XY triangular-lattice fragment of five spins with a uniform cavity mode

With Pauli matrices X, Y, Z, and no cut-off on the quanta, whose energy is the unit,
H = h + a†a + gV(a + a†), g = 0.3,
h = 0.5(X₁X₂ + Y₁Y₂ + X₁X₃ + Y₁Y₃ + X₂X₃ + Y₂Y₃ + X₂X₄ + Y₂Y₄ + X₂X₅ + Y₂Y₅ + X₃X₄ + Y₃Y₄ + X₄X₅ + Y₄Y₅),
V = X₁ + X₂ + X₃ + X₄ + X₅.
Enclose the lowest energy E.

Bounds are rounded outwards (lower ones down, upper ones up). Gaps come from the printed numbers.

h has the lowest level −2.6691. With |A|² = A†A, dropping |a + gV|² leaves h − 0.09V² ≥ −2.7688, where
V² = 5 + 2(X₁X₂ + X₁X₃ + X₁X₄ + X₁X₅ + X₂X₃ + X₂X₄ + X₂X₅ + X₃X₄ + X₃X₅ + X₄X₅).
The bound ignores the commutators
C = [h, V] = −i(Y₁Z₂ + Z₁Y₂ + Y₁Z₃ + Z₁Y₃ + Y₂Z₃ + Z₂Y₃ + Y₂Z₄ + Z₂Y₄ + Y₂Z₅ + Z₂Y₅ + Y₃Z₄ + Z₃Y₄ + Y₄Z₅ + Z₄Y₅),
D = [V, C] = −4(Y₁Y₂ − Z₁Z₂ + Y₁Y₃ − Z₁Z₃ + Y₂Y₃ − Z₂Z₃ + Y₂Y₄ − Z₂Z₄ + Y₂Y₅ − Z₂Z₅ + Y₃Y₄ − Z₃Z₄ + Y₄Y₅ − Z₄Z₅),
C†C = 14 + 2(X₁X₂ + Y₁Y₂ + Z₁Z₂ + X₁X₃ + Y₁Y₃ + Z₁Z₃ + Y₁Y₅ + Z₁Z₅ + X₂X₃ + X₂X₄ + X₂X₅ + Y₂Y₅ + Z₂Z₅ + X₃X₄ + Y₃Y₄ + Z₃Z₄ + X₄X₅ + Y₄Y₅ + Z₄Z₅) + 4(Y₁Y₄ + Z₁Z₄ + Y₂Y₃ + Z₂Z₃ + Y₂Y₄ + Z₂Z₄ + Y₃Y₅ + Z₃Z₅) + 2(Y₁Y₂Z₃Z₄ + Y₁Z₂Y₃Z₄ + Z₁Y₂Z₃Y₄ + Z₁Z₂Y₃Y₄ + Y₁Y₂Z₃Z₅ + Y₁Z₂Z₃Y₅ + Z₁Y₂Y₃Z₅ + Z₁Z₂Y₃Y₅ + Y₁Z₂Y₄Z₅ + Y₁Z₂Z₄Y₅ + Z₁Y₂Y₄Z₅ + Z₁Y₂Z₄Y₅ + Y₁Z₃Y₄Z₅ + Y₁Z₃Z₄Y₅ + Z₁Y₃Y₄Z₅ + Z₁Y₃Z₄Y₅ + Y₂Y₃Z₄Z₅ + Y₂Z₃Z₄Y₅ + Z₂Y₃Y₄Z₅ + Z₂Z₃Y₄Y₅) + 4(Y₁Z₂Z₃Y₄ + Z₁Y₂Y₃Z₄ + Y₂Z₃Y₄Z₅ + Z₂Y₃Z₄Y₅).

Eigenstates have ⟨[H, Va]⟩ = ⟨(C − V)a − gV²⟩ = 0. Adding cg times this and its adjoint turns the square into |a + g(1 − c)V − gcC|², and leaves h − g²[(1 + c²)V² − c(1 − c)D + c²C†C]. Its lowest level, a lower bound on E for any c, is at least −2.7628 at c = 0.05, −2.7597 at 0.1, −2.7594 at 0.15, −2.7617 at 0.2 and −2.7666 at 0.25 (near the best of eleven values tried, 20 ms in all). For c = 0.15 the operator is
h − 0.092025V² + 0.011475D − 0.002025C†C = −0.488475 + 0.3119(X₁X₂ + X₁X₃ + X₂X₃ + X₂X₄ + X₂X₅ + X₃X₄ + X₄X₅) + 0.45005(Y₁Y₂ + Y₁Y₃ + Y₂Y₅ + Y₃Y₄ + Y₄Y₅) + 0.04185(Z₁Z₂ + Z₁Z₃ + Z₂Z₅ + Z₃Z₄ + Z₄Z₅) − 0.18405(X₁X₄ + X₁X₅ + X₃X₅) − 0.0081(Y₁Y₄ + Z₁Z₄ + Y₃Y₅ + Z₃Z₅) − 0.00405(Y₁Y₅ + Z₁Z₅) + 0.446(Y₂Y₃ + Y₂Y₄) + 0.0378(Z₂Z₃ + Z₂Z₄) − 0.00405(Y₁Y₂Z₃Z₄ + Y₁Z₂Y₃Z₄ + Z₁Y₂Z₃Y₄ + Z₁Z₂Y₃Y₄ + Y₁Y₂Z₃Z₅ + Y₁Z₂Z₃Y₅ + Z₁Y₂Y₃Z₅ + Z₁Z₂Y₃Y₅ + Y₁Z₂Y₄Z₅ + Y₁Z₂Z₄Y₅ + Z₁Y₂Y₄Z₅ + Z₁Y₂Z₄Y₅ + Y₁Z₃Y₄Z₅ + Y₁Z₃Z₄Y₅ + Z₁Y₃Y₄Z₅ + Z₁Y₃Z₄Y₅ + Y₂Y₃Z₄Z₅ + Y₂Z₃Z₄Y₅ + Z₂Y₃Y₄Z₅ + Z₂Z₃Y₄Y₅) − 0.0081(Y₁Z₂Z₃Y₄ + Z₁Y₂Y₃Z₄ + Y₂Z₃Y₄Z₅ + Z₂Y₃Z₄Y₅).

The adiabatic bound works with the coordinate q = (a + a†)/2 instead. The zero-point energy of an oscillator of frequency κ gives a†a ≥ (1 − κ²)q² − (1 − κ)/2, and what is left can be minimized at each q. The lowest level of h + 0.6qV is concave in q, so it lies above its chords, and its slope is at most 3 in size. At q = 0, ±0.25, …, ±1.75 it is at least −2.67, −2.814, −2.96, −3.106, −3.254, −3.402, −3.702, −4.134. With κ = 0.65 the worst piece is −2.668 − 0.584q + 0.5775q² − 0.175, at q ≈ 0.506, so E ≥ −2.991. A finer and wider grid gives −2.9846 at κ = 0.7, and a coherent state at q = 0.3125 gives E ≤ −2.752.

Ritz gives −2.7486 with 1 quantum, −2.75472 with 2 and −2.7550119 with 4. From below, E ≥ x if every 32×32 pivot Fₙ = h + n − x − (n + 1)g²VFₙ₊₁⁻¹V is positive, where a completed square shows Fₙ ≥ n/2 for large n. With that and Ritz at 20 quanta, E is in [−2.7550122, −2.7550121] (70 ms). Relative to the shift from h's level (≈ 0.0859) the gaps are 16% (square), 5.1% (commutator) and 267% (adiabatic).

uncertified means | h | V² | D | C†C
lowest level at c = 0 | −2.67 | 1.14 | 1.70 | 3.01
at c = 0.15 | −2.67 | 1.09 | 1.38 | 2.91
Ritz state, with ⟨a†a⟩ ≈ 0.084 | −2.67 | 1.08 | 1.24 | 2.89

As g varies, with the lower bounds on the left:
g | square | commutator (c) | adiabatic (κ) | E | coherent state
0.075 | −2.676 | −2.675 (0.15) | −2.743 (0.93) | [−2.675, −2.674] | −2.674
0.15 | −2.694 | −2.692 (0.15) | −2.820 (0.85) | [−2.691, −2.690] | −2.689
0.225 | −2.725 | −2.720 (0.15) | −2.901 (0.8) | [−2.718, −2.717] | −2.715
0.3 | −2.769 | −2.760 (0.15) | −2.985 (0.7) | [−2.756, −2.755] | −2.752
0.45 | −3.011 | −2.900 (0.15) | −3.268 (0.2) | [−2.864, −2.863] | −2.857
0.6 | −5.810 | −5.711 (0.05) | −6.149 (0.05) | [−5.659, −5.658] | −5.650